Anticommutation bounds for Ising bonds with mixed axes on a polyhedron of 5 triangles, 3 pentagons and 3 hexagons

With Pauli matrices X, Y, Z on 15 sites, H is the sum of
−XᵢXⱼ on i–j = 1–2, 5–6, 6–7, 10–11, 11–12
−2ZᵢZⱼ on i–j = 1–10, 2–7, 4–5, 4–12, 7–8, 8–14, 9–10, 9–14, 13–14, 14–15
−3YᵢYⱼ on i–j = 1–3, 2–3, 3–4, 5–15, 6–15, 8–9, 11–13, 12–13, 13–15
Bound its lowest eigenvalue E₀.

Bounds, including those on the stars' eigenvalues, are rounded outwards (lower ones down, upper ones up). Percentages come from the printed bounds.

The 24 terms alone give E₀ ≥ −5×1 − 10×2 − 9×3 = −52. If strings P anticommute in pairs, (Σ cP)² = Σ c². Split H into such groups, and add up their minima:
  −X₁X₂ − 2Z₁Z₁₀ − 3Y₁Y₃ ≥ −√14
  −X₅X₆ − 2Z₄Z₅ − 3Y₅Y₁₅ ≥ −√14
  −X₆X₇ − 2Z₇Z₈ ≥ −√5
  −X₁₀X₁₁ − 3Y₁₁Y₁₃ ≥ −√10
  −X₁₁X₁₂ − 2Z₄Z₁₂ − 3Y₁₂Y₁₃ ≥ −√14
  −2Z₂Z₇ − 3Y₂Y₃ ≥ −√13
  −2Z₈Z₁₄ − 3Y₈Y₉ ≥ −√13
  −2Z₉Z₁₀ ≥ −2
  −2Z₉Z₁₄ ≥ −2
  −2Z₁₃Z₁₄ − 3Y₁₃Y₁₅ ≥ −√13
  −2Z₁₄Z₁₅ − 3Y₆Y₁₅ ≥ −√13
  −3Y₃Y₄ ≥ −3
So E₀ ≥ −3×√14 − √5 − √10 − 4×√13 − 2×2 − 3 ≥ −38.046.

Halving some terms between two groups does better:
  −0.5X₁X₂ − 2Z₁Z₁₀ − 3Y₁Y₃ ≥ −√13.25
  −0.5X₁X₂ − 2Z₂Z₇ − 3Y₂Y₃ ≥ −√13.25
  −X₅X₆ − 2Z₄Z₅ − 3Y₅Y₁₅ ≥ −√14
  −X₆X₇ − 2Z₇Z₈ ≥ −√5
  −X₁₀X₁₁ − 2Z₉Z₁₀ ≥ −√5
  −X₁₁X₁₂ − Z₄Z₁₂ − 3Y₁₂Y₁₃ ≥ −√11
  −Z₄Z₁₂ − 3Y₃Y₄ ≥ −√10
  −2Z₈Z₁₄ − 1.5Y₈Y₉ ≥ −2.5
  −2Z₉Z₁₄ − 1.5Y₈Y₉ ≥ −2.5
  −Z₁₃Z₁₄ − 3Y₁₁Y₁₃ ≥ −√10
  −Z₁₃Z₁₄ − 3Y₁₃Y₁₅ ≥ −√10
  −2Z₁₄Z₁₅ − 3Y₆Y₁₅ ≥ −√13
So E₀ ≥ −2×√13.25 − √14 − 2×√5 − √11 − 3×√10 − 2×2.5 − √13 ≥ −36.903.

Or split H into stars, each with half of each of one site's bonds. Their lowest eigenvalues are at least −1.871 for {1,2,5,12}, −4.5 for {3}, −2.501 for {4,8,9}, −1.803 for {6,11}, −2.062 for {7,10}, −4.61 for {13,15} and −4 for {14}, so E₀ ≥ −40.437.

From above, take a stabilizer state with Z₇Z₈ = Z₈Z₁₄ = Z₉Z₁₀ = Z₉Z₁₄ = Y₁Y₃ = Y₂Y₃ = Y₃Y₄ = Y₅Y₁₅ = Y₆Y₁₅ = Y₁₁Y₁₃ = Y₁₂Y₁₃ = Y₁₃Y₁₅ = +1. The other 12 terms average 0, as each anticommutes with one of these (X₁X₂ with Y₁Y₃, X₅X₆ with Y₅Y₁₅, X₆X₇ with Z₇Z₈, X₁₀X₁₁ with Z₉Z₁₀, X₁₁X₁₂ with Y₁₁Y₁₃, Z₁Z₁₀ with Y₁Y₃, Z₂Z₇ with Y₂Y₃, Z₄Z₅ with Y₃Y₄, …). So E₀ ≤ −8×3 − 4×2 = −32.

A Lanczos vector on 32,768 states certifies E₀ ≤ −35.34027. Relative to that upper bound, the groups are 4.4% off, the stars 14% and the stabilizer state 9.5%. A moment bound minimizes ⟨H⟩ requiring only ⟨O†O⟩ ≥ 0, for O in the span of 1 and:
  the 45 single Paulis (53 moments after symmetry): no gain over −52
  the 24 terms, knowing only which anticommute (Lovász): E₀ ≥ −36.662, 3.7% off
  the terms, with their true products (144 moments): E₀ ≥ −36.662, 3.7% off
  + all strings on a site or bond (537 moments, 0.3 s): E₀ ≥ −35.693, 1.0% off
  + products of touching terms (970 moments, 1 s): E₀ ≥ −35.372, 0.090% off
  + products of any two terms (4483 moments, 41 s): E₀ ≥ −35.3407, 0.0012% off

Uncertified means of each type of term:
term | Lovász | last relaxation | a ground state
XX | 0.331 | 0.186 | 0.186
ZZ | 0.636 | 0.595 | 0.595
YY | 0.826 | 0.834 | 0.834